Delsarte–Yudin bounds for 12 pure states on ℂP⁵ with the exponential repulsion exp(−2r)

N = 12 pure states of a system with 6 levels act as classical particles. Unit vectors x and y have the distance r = √(1 − |⟨x,y⟩|²). The energy E sums exp(−2r) over all 66 pairs, and E₀ is its minimum.

Bounds are rounded outwards (lower ones down, upper ones up). Gaps come from the printed bounds.

Write exp(−2r) as f(t), with t = |⟨x,y⟩|². The zonal polynomials of ℂP⁵ are P₁ = (6t − 1)/5, P₂ = (28t² − 14t + 1)/15, P₃ = (120t³ − 108t² + 24t − 1)/35, P₄ = (495t⁴ − 660t³ + 270t² − 36t + 1)/70, … By the addition theorem, each structure factor S_k = 1 + (1/6) Σ_pairs P_k(t) is a sum of squares. For h = Σ c_k P_k,
E = 72 c₀ − 6 h(1) + Σ_pairs (f − h) + 6 Σ_(k≥1) c_k S_k,
so E₀ ≥ 72 c₀ − 6 h(1) if h ≤ f and c₁, c₂, … ≥ 0.

Where should h touch f? The uniform moments are ⟨t^j⟩ = 1/6, 1/21, … If S₁ to S_m vanished, a particle's 11 partners would have Σ t^j = 12⟨t^j⟩ − 1 = 1, −3/7, … up to j = m. Rule m, the Gauss or Radau quadrature for these sums, puts w partners at each root t of a polynomial. As f's derivatives are nonnegative, its Hermite interpolant there is an h ≤ f. Each has c_k ≥ 0, and proves E₀ ≥ 6 Σ w f. The last column is the rule's own 1 + Σ w P_(m+1)(t), which no real configuration can make negative. All entries are calculated from the unrounded t and w.
m | polynomial | t (w) | f(t) | lower bound | S_(m+1)
1 | 11t − 1 | 1/11 (11) | 0.1485 | 9.80340293 | 0.97
At m = 2, the rule has a root outside (0, 1). Rule 1 has S₃ = 1.1, S₄ = 0.92, S₅ = 1.0, S₆ = 0.99, S₇ = 1.0, and nothing negative up to k = 12, so by duality those degrees add nothing.

The best of 1000 numerical descents has, numerically, the same distances around every particle. Its pairs lie at t = 1/11 (×66), where f = 0.1485. Its verified energy gives 9.80340293 ≤ E₀ ≤ 9.80340294. Random positions average 10.875, so the correlation energy (the amount that the upper bound saves) is 1.072. Relative to the correlation energy, the gap is under 10⁻⁵% at degree 1.

This configuration is thus optimal to the accuracy shown. Numerically it has S₁ = 0, S₂ = 0.970, S₃ = 1.12.